A nuclear rotor with a frozen quasiparticle at spin 33/2: bounds from sums of squares

A rigid core with rotational constants a_k = 1, 6, 3 carries a fixed angular momentum j = (0, 0, 13/2). Its energy is Σ a_k (S_k − j_k)², less the constant 126.75. On the 34 states of S = 33/2, with [S_x, S_y] = iS_z,
H = S_x² + 6 S_y² + 3 S_z² − 39 S_z.
Bound the lowest eigenvalue E.

Bounds are rounded outwards (lower ones down, upper ones up). Gaps and percentages come from the printed numbers, unless stated otherwise.

A coherent state along the unit vector n has ⟨S_x²⟩ = 264 n_x² + 8.25, so ⟨H⟩ = 264 n_x² + 1584 n_y² + 792 n_z² − 643.5 n_z + 82.5. At n = (√0.6279, 0, 0.61), E ≤ 150.5. At the unrounded minimum the curvatures of ⟨H⟩/S are 40.23 and 160.0, so harmonic fluctuations would lower its 150.43 by (√160.0 − √40.23)²/4, to 140.49 (uncertified). With m the projection on the unrounded best n, the states m = 31/2 and 29/2 lie 100 and 195 above m = 33/2, and |⟨33/2|H|29/2⟩| ≈ 43.0. Mixing m ≥ 29/2 gives E ≤ 141.37, m ≥ 25/2 gives E ≤ 139.92, m ≥ 17/2 gives E ≤ 139.41 and m ≥ 1/2 gives E ≤ 139.32.

Berezin–Lieb. H is an integral over coherent-state projectors, which resolve the identity, of a function found by S_x → 17.5 n_x and S_x² → 17.5·18 n_x² − 8.75. So E is at least that function's minimum on the sphere. The function is 315 n_x² + 1890 n_y² + 945 n_z² − 682.5 n_z − 87.5. Adding −315 (n² − 1) and completing squares, E ≥ −87.5 + 315 − 341.25²/630 ≥ 42.6.

Real squares. Adding −1 times the Casimir S_x² + S_y² + S_z² = 288.75 gives H − 288.75 = 5 S_y² + 2 S_z² − 39 S_z. Completing each square, E ≥ 288.75 − 19.5²/2 ≥ 98.6. Equality would need the sharp values S_y = 0 and S_z = 9.75, against ΔS_x ΔS_y ≥ |⟨S_z⟩|/2 = 4.875.

Complex squares are positive too, and bring in the commutators:
A = 0.002 S_x + 0.1 iS_y, A†A = 0.000004 S_x² + 0.01 S_y² − 0.0002 S_z,
B = 2.002 S_z − 19.45, B†B = 4.008004 S_z² − 77.8778 S_z + 378.3025.
With −0.998 times the Casimir,
H − 288.1725 = 0.002 S_x² + 5.002 S_y² + 2.002 S_z² − 39 S_z = A†A/0.002 + B†B/2.002 + r S_y² − 19.45²/2.002,
where r = 5.002 − 0.1²/0.002 ≈ 0.0020 > 0. So E ≥ 288.1725 − 19.45²/2.002 ≥ 99.21.

Diagonalization gives E ≤ 138.851, which is about 11.6 below the best coherent state's 150.43. Gaps are shares of that 11.6. The ground state's unrounded moments give ⟨A†A/0.002⟩ ≈ 16, ⟨B†B/2.002⟩ ≈ 23 and ⟨r S_y²⟩ ≈ 0.0069. The harmonic estimate is too high by 14%. The best sums of squares of polynomials of degree d in the spin give these bounds, beside the (uncertified) moments of their dual solutions. Each row has its own certificate, which isn't printed, so d = 1 can beat the rounded squares above.
d | operators | E ≥ | gap | ⟨S_x²⟩ | ⟨S_y²⟩ | ⟨S_z²⟩ | ⟨S_z⟩ | time
1 | 4 | 99.234 | 342% | 194.47 | 0.12 | 94.16 | 9.70 | 20 ms
2 | 9 | 136.831 | 17% | 162.15 | 3.01 | 123.59 | 10.62 | 50 ms
3 | 16 | 138.603 | 2.1% | 162.45 | 3.40 | 122.90 | 10.59 | 0.2 s
4 | 25 | 138.835 | 0.14% | 162.59 | 3.44 | 122.72 | 10.58 | 0.4 s
exact | – | 138.850 | – | 162.53 | 3.44 | 122.78 | 10.58 | –

For other spins, with the linear terms multiplied by S/16.5, the energy, that scale and each method's gap are below. The row S = 33/2 uses the figures above, and the others unrounded ones.
S | E ≤ | scale | Berezin–Lieb | real squares | d = 1 | d = 2
4 | 15.9 | 5.38 | 437% | 131% | 122% | 0.53%
8 | 44.1 | 8.33 | 551% | 201% | 194% | 4.9%
33/2 | 138.9 | 11.6 | 830% | 347% | 342% | 17%
33 | 444.5 | 20.9 | 915% | 398% | 395% | 11%
66 | 1547.2 | 40.6 | 934% | 412% | 410% | 5.7%